An electron in a tetragonal nanocrystal with 32 facets

In nm, the crystal is cut out by x ≤ 6, x + y ≤ 9, x + z ≤ 7, x + 2z ≤ 10 and x + y + 2z ≤ 12, with their images under all sign changes and the exchange of x and y. Bound the lowest eigenvalue λ of the continuum −∇² with hard walls, and the confinement energy 38.1λ/m meV for an effective mass of m = 0.25 electron masses.

Bounds are rounded outwards (lower ones down, upper ones up). Gaps, percentages and energies in meV come from the printed bounds.

facet | copies | corners | area | distance from (0, 0, 0) | copies×area/distance
x = 6 | 4 | (6, −3, −1), (6, 3, −1), (6, 3, 1), (6, −3, 1) | 12 | 6 | 8
x + y = 9 | 4 | (6, 3, −1), (11/2, 7/2, −3/2), (7/2, 11/2, −3/2), (3, 6, −1), (3, 6, 1), (7/2, 11/2, 3/2), (11/2, 7/2, 3/2), (6, 3, 1) | 17√2/2 | 9√2/2 | 68/9
x + z = 7 | 8 | (11/2, −7/2, 3/2), (6, −3, 1), (6, 3, 1), (11/2, 7/2, 3/2), (4, 2, 3), (4, −2, 3) | 23√2/2 | 7√2/2 | 184/7
x + 2z = 10 | 8 | (2, −2, 4), (4, −2, 3), (4, 2, 3), (2, 2, 4), (0, 0, 5) | 6√5 | 2√5 | 24
x + y + 2z = 12 | 8 | (2, 2, 4), (4, 2, 3), (11/2, 7/2, 3/2), (7/2, 11/2, 3/2), (2, 4, 3) | 4√6 | 2√6 | 16

The volume is 96 + 102 + 644/3 + 160 + 128 = 2102/3, and a ball of that volume has a lower level (Faber–Krahn), so λ ≥ 0.3251. A trial state that is constant on scaled copies of the surface gives λ ≤ π²Σ(area/distance)/(3×volume) ≈ π²×81.841/(3×700.67), at most 0.3843.

The section at height z or −z has the area S = 126 for 0 ≤ z ≤ 1, 146 − 16z − 4z² for 1 ≤ z ≤ 3/2, 188 − 56z + 4z² for 3/2 ≤ z ≤ 3, 272 − 96z + 8z² for 3 ≤ z ≤ 4 and 400 − 160z + 16z² for 4 ≤ z ≤ 5. By Faber–Krahn in the plane it costs at least V = (2.4048255…)²π/S, so the lowest level of −f″ + Vf is a lower bound. With each slab's least V, integrate −f″ + Vf = 0.291f downwards from f(5) = 0:

down to z | largest S | V ≥ | −f′/f
4.75 | 1.000 | 18.1 | 5.38
4.5 | 4.000 | 4.54 | 2.84
4.25 | 9.000 | 2.01 | 1.93
4 | 16.00 | 1.13 | 1.45
3.75 | 24.50 | 0.741 | 1.15
3.5 | 34.00 | 0.534 | 0.940
3.25 | 44.50 | 0.408 | 0.785
3 | 56.00 | 0.324 | 0.663
2.75 | 64.25 | 0.282 | 0.567
2.5 | 73.00 | 0.248 | 0.487
2.25 | 82.25 | 0.220 | 0.418
2 | 92.00 | 0.197 | 0.357
1.75 | 102.3 | 0.177 | 0.302
1.5 | 113.0 | 0.160 | 0.250
1.25 | 119.8 | 0.151 | 0.202
1 | 126.0 | 0.144 | 0.157
0.75 | 126.0 | 0.144 | 0.116
0.5 | 126.0 | 0.144 | 0.077
0.25 | 126.0 | 0.144 | 0.039
0 | 126.0 | 0.144 | 0.0024

With no node and f still growing at the middle, λ ≥ 0.291. Among states even under x → −x, y → −y and z → −z, Liu's Crouzeix–Raviart bound (12594 faces) puts the first two levels above 0.337 and 0.905. Given the second, Lehmann–Goerisch turns each Ritz upper bound into a lower one, here with polynomials on 140 tetrahedra:

degree | functions | lower | upper | gap/upper | time
2 | 181 | 0.3520 | 0.3593 | 2.0% | 50 ms
3 | 614 | 0.35468 | 0.35504 | 0.10% | 0.1 s
4 | 1462 | 0.354805 | 0.354898 | 0.026% | 0.4 s
6 | 4963 | 0.354843 | 0.354859 | 0.0045% | 1.8 s

With 0.354843 ≤ λ ≤ 0.354859, the energy is 54.0780 to 54.0806 meV, of which Faber–Krahn proves 92% and the slices 82%. The lowest level that is odd under x → −x lies in [0.64769, 0.64797], by the same method, so it is 44.627 to 44.673 meV higher. The lowest level that is odd under z → −z lies in [0.86925, 0.86961], by the same method, so it is 78.393 to 78.451 meV higher.